Infinite repulsion and resonating singlets on a graph of seven sites and nine bonds

N electrons, at most one to a site, have the one-particle Hamiltonian T for each spin. Enclose the lowest eigenvalue E₀ for
  (a) T = (−c₁†c₂ − c₁†c₃ − c₂†c₃ − c₂†c₄ − c₂†c₅ − c₄†c₅ − c₄†c₆ − c₄†c₇ − c₆†c₇ + h.c.) + c₁†c₁ − 2c₂†c₂ − 2c₄†c₄ + c₆†c₆; N = 6
  (b) T = (−2c₁†c₂ − 2c₁†c₃ − c₂†c₃ − 2c₂†c₄ − c₂†c₅ − 2c₄†c₅ − c₄†c₆ − c₄†c₇ − c₆†c₇ + h.c.) − 6c₁†c₁ − 2c₂†c₂ − 8c₄†c₄; N = 6
  (c) T = (−2c₁†c₂ − c₁†c₃ − 2c₂†c₃ − 2c₂†c₄ − 4c₂†c₅ − 2c₄†c₅ − 2c₄†c₆ − 4c₄†c₇ − 2c₆†c₇ + h.c.) − 13c₂†c₂ + c₃†c₃ − 8c₄†c₄ − 6c₅†c₅ + c₆†c₆ − 5c₇†c₇; N = 6
  (d) T = (−c₁†c₂ − c₁†c₃ − c₂†c₃ − c₂†c₄ − c₂†c₅ − c₄†c₅ − c₄†c₆ − c₄†c₇ − c₆†c₇ + h.c.) − 2c₂†c₂ − 3c₄†c₄ − c₅†c₅ − c₆†c₆; N = 6

Bounds are rounded outwards (lower ones down, upper ones up). Percentages come from the rounded numbers as printed.

(a) Let P remove double occupancy, so that the Hamiltonian is H = PTP, summed over spins. For b = Σ vᵢcᵢ, the positive operator bPb†, summed over spins, acts as 2Σ vᵢ²(1 − nᵢ) minus the cross terms of b†b (Brandt and Giesekus). With b = c₁ + c₂ + c₃, c₂ + c₄ + c₅, c₄ + c₆ + c₇, the vᵢ² add to (1, 2, 1, 2, 1, 1, 1), and
  H = Σ bPb† − 18 + 3n₁ + 2n₂ + 2n₃ + 2n₄ + 2n₅ + 3n₆ + 2n₇.
Filling the six sites with the smallest coefficients gives E₀ ≥ −18 + 13 = −5.

Apply every b† of both spins to the vacuum, and then P. Each Pb† annihilates the result, since Pb†P = Pb† and b†² = 0. Up to a common factor, each b†↑b†↓ places one singlet (i,j) = (c†ᵢ↑c†ⱼ↓ + c†ⱼ↑c†ᵢ↓)/√2 with amplitude vᵢvⱼ. Two coverings of the same sites form loops together, and overlap by (−½)^(N/2 − loops). Each row collects the coverings with the same empty sites:
empty sites | state | squared norm
1 | (2,3)(4,5)(6,7) | 1
2 | (1,3)(4,5)(6,7) | 1
3 | (1,2)(4,5)(6,7) | 1
4 | (1,3)(2,5)(6,7) | 1
5 | (1,3)(2,4)(6,7) | 1
6 | (1,3)(2,5)(4,7) | 1
7 | (1,3)(2,5)(4,6) | 1
The squares vanish on this state. Its energy is the rest of H with every nᵢ = 1, less the empty sites' coefficients averaged by these norms: ⟨H⟩ = −2 − (2·3 + 5·2)/7 = −30/7 ≤ −4.2857.

Hence −5 ≤ E₀ ≤ −4.2857, a gap of 56% of the trial energy's depth below the best single configuration (at −3). Numerically (uncertified) E₀ ≈ −4.3761, so the lower bound has 87% of the slack.

(b) With b = 2c₁ + c₂ + c₃, c₂ + 2c₄ + c₅, c₄ + c₆ + c₇, the vᵢ² add to (4, 2, 1, 5, 1, 1, 1), and
  H = Σ bPb† − 30 + 2n₁ + 2n₂ + 2n₃ + 2n₄ + 2n₅ + 2n₆ + 2n₇.
Filling the six sites with the smallest coefficients gives E₀ ≥ −30 + 12 = −18.

The projected product has the parts
empty sites | state | squared norm
1 | 2(2,3)(4,5)(6,7) | 4
2 | 4(1,3)(4,5)(6,7) | 16
3 | 4(1,2)(4,5)(6,7) | 16
4 | 2(1,3)(2,5)(6,7) | 4
5 | 4(1,3)(2,4)(6,7) | 16
6 | 2(1,3)(2,5)(4,7) | 4
7 | 2(1,3)(2,5)(4,6) | 4
This state is not zero, the squares vanish on it, and it leaves only the costliest sites empty. The bounds meet, so E₀ = −18.

(c) With b = c₁ + 2c₂ + c₃, 2c₂ + c₄ + 2c₅, 2c₄ + c₆ + 2c₇, the vᵢ² add to (1, 8, 1, 5, 4, 1, 4), and
  H = Σ bPb† − 48 + 2n₁ + 3n₂ + 3n₃ + 2n₄ + 2n₅ + 3n₆ + 3n₇.
Filling the six sites with the smallest coefficients gives E₀ ≥ −48 + 15 = −33.

The projected product has the parts
empty sites | state | squared norm
1 | 8(2,3)(4,5)(6,7) | 64
2 | 4(1,3)(4,5)(6,7) | 16
3 | 8(1,2)(4,5)(6,7) | 64
4 | 8(1,3)(2,5)(6,7) | 64
5 | 4(1,3)(2,4)(6,7) | 16
6 | 16(1,3)(2,5)(4,7) | 256
7 | 8(1,3)(2,5)(4,6) | 64
So ⟨H⟩ = −30 − (144·2 + 400·3)/544 = −1113/34 ≤ −32.7352.

Hence −33 ≤ E₀ ≤ −32.7352, a gap of 15% of the trial energy's depth below the best single configuration (at −31). Numerically E₀ ≈ −32.7949, so the lower bound has 77% of the slack.

(d) With b = c₁ + c₂ + c₃, c₂ + c₄ + c₅, c₄ + c₆ + c₇, the vᵢ² add to (1, 2, 1, 2, 1, 1, 1), and
  H = Σ bPb† − 18 + 2n₁ + 2n₂ + 2n₃ + n₄ + n₅ + n₆ + 2n₇.
Filling the six sites with the smallest coefficients gives E₀ ≥ −18 + 9 = −9.

The projected product has the parts
empty sites | state | squared norm
1 | (2,3)(4,5)(6,7) | 1
2 | (1,3)(4,5)(6,7) | 1
3 | (1,2)(4,5)(6,7) | 1
4 | (1,3)(2,5)(6,7) | 1
5 | (1,3)(2,4)(6,7) | 1
6 | (1,3)(2,5)(4,7) | 1
7 | (1,3)(2,5)(4,6) | 1
So ⟨H⟩ = −7 − (4·2 + 3)/7 = −60/7 ≤ −8.5714.

Hence −9 ≤ E₀ ≤ −8.5714, a gap of 27% of the trial energy's depth below the best single configuration (at −7). Numerically E₀ ≈ −8.7453, so the lower bound has 59% of the slack.